¹⁶O in the p1/2–s1/2–d5/2 shell model with a Gaussian force, spin 0

¹⁶O is modelled as two protons and two neutrons outside an inert ¹²C core, in the finite basis of the orbits 0p1/2, 1s1/2 and 0d5/2 at ε = 0, 3.1 and 3.9 MeV. They interact only through the force v exp(−r₁₂²/(0.8 b)²), for oscillator orbitals of length b, with v = −40, −40, 0 and 0 MeV in triplet-even, singlet-even, triplet-odd and singlet-odd states. Bound E, the lowest of the 31 levels with spin I = 0 and either parity.

Bounds are rounded outwards (lower ones down, upper ones up). Gaps come from the printed numbers.

Diagonal elements of the interaction V, in MeV:
p1/2–p1/2, J = 0, 1: −1.53, −2.04
p1/2–s1/2, J = 0, 1: −2.27, −1.51 (T = 0) and 0, −0.76 (T = 1)
p1/2–d5/2, J = 2, 3: −2.16, −1.69 (T = 0) and −0.04, −1.22 (T = 1)
s1/2–s1/2, J = 0, 1: −2.06, −2.06
s1/2–d5/2, J = 2, 3: −0.69, −1.74 (T = 0) and −1.04, 0 (T = 1)
d5/2–d5/2, J = 0…5: −2.34, −1.33, −0.71, −0.96, −0.37, −1.87
Between J = 0 pairs in p1/2, s1/2, d5/2, V ≈ [−1.53, −0.44, −1.55; −0.44, −2.06, −0.76; −1.55, −0.76, −2.34].

Average over all determinants of protons (p1/2)², neutrons (p1/2)². Pair counts times means of the unrounded V, isospin 0 then 1, are 3·(−2.042) + 3·(−1.528) for p1/2–p1/2. With Σε = 0, this centroid, taken without regard to spin, is −10.71.

H is the sum over 6 pairs of V + (ε₁ + ε₂)/3, whose lowest eigenvalues, with their (J, T), are at least −2.647 (0⁺, 1), −2.282 (1⁺, 0), −1.234 (0⁻, 0) and −0.864 (2⁻, 0). So E ≥ 6·(−2.647) ≥ −15.89. By Yang's bound one pair state holds at most 4·18/(2·20) = 9/5 pairs, so filling the multiplets gives E ≥ (27/5)·(−2.647) + (3/5)·(−2.282) ≥ −15.67.

Minimizing ⟨H⟩ over two-body density matrices that obey necessary conditions gives a lower bound. Coupled to good angular momentum, the matrix has 30 entries, with ⟨I²⟩ = 0. D, Q and G require ⟨O†O⟩ ≥ 0 for O = aa, a†a† and a†a, and T1 and T2 require ⟨O†O + OO†⟩ ≥ 0 for a†a†a† and a†a†a, in blocks labelled by the rank, parity and isospin of O. Where a row's optimum clearly violates a block not yet imposed, one is named.
conditions | blocks, largest size | E ≥ | gap | violated eigenvalue | time
D | 16, 3 | −13.9684 | 52% | G(0⁺, 1): −1.3 | 20 ms
DQ | 32, 3 | −13.5290 | 40% | G(1⁻, 0): −0.14 | 30 ms
DG | 36, 3 | −11.9907 | 1.3% | T2(3/2⁻, 1/2): −0.0045 | 40 ms
DQG | 52, 3 | −11.9907 | 1.3% | T2(3/2⁻, 1/2): −0.0045 | 50 ms
+T1 | 75, 8 | −11.9904 | 1.3% | T2(3/2⁻, 1/2): −0.0038 | 0.1 s
+T2 | 102, 24 | −11.9461 | 0.19% | – | 0.3 s
From above, diagonalization in the better parity sector (167 states, 20 ms) gives −11.9387. So −11.9461 ≤ E ≤ −11.9387 MeV, with the lower bound from the +T2 row, whose own certificate isn't printed. Gaps to that upper bound are shares of 3.94 MeV, the depth of V's lowest eigenvalue.

In the trial state, the DQG certificate's squares make up its gap of 0.0520 MeV (G 71%, D 29%). Of its 20 G blocks, these matter most. Listed, from unrounded values, are the lowest eigenvalue at the DQ optimum, the MeV lost if the block is dropped, its squares' value in the trial state, and the main transitions in its leading square (where that is well determined).
block | eigenvalue | loss | value | transitions
(3⁻, 0) | −0.09 | 0.60 | 0.02 | 96% d5/2→p1/2, 4% p1/2→d5/2
(0⁺, 1) | −0.06 | 0.23 | 0.004 | 49% d5/2→d5/2, 34% s1/2→s1/2, 17% p1/2→p1/2
(1⁺, 0) | −0.06 | 0.10 | 0.01 | –
(1⁻, 0) | −0.14 | 0.075 | 0.004 | 98% s1/2→p1/2
(2⁻, 0) | 0.002 | 0.021 | <0.001 | 99% d5/2→p1/2

The orbits' occupations (uncertified), and the number of pairs in the fullest J = 0 isotriplet:
optimum | p1/2 | s1/2 | d5/2 | pairs
DQ | 3.29 | 0.18 | 0.53 | 3.01
DQG | 3.69 | 0.03 | 0.27 | 2.80
+T1 | 3.69 | 0.03 | 0.27 | 2.80
+T2 | 3.72 | 0.03 | 0.25 | 2.82
diagonalization | 3.72 | 0.03 | 0.24 | 2.82

With ⟨H⟩ ≤ −11.93 added, the last rung proves that the lowest state has, on average, 3.65 to 3.78 nucleons in p1/2, 0.01 to 0.07 in s1/2 and 0.19 to 0.31 in d5/2. So p1/2 holds at least 0.22 fewer than the 4 of simple filling.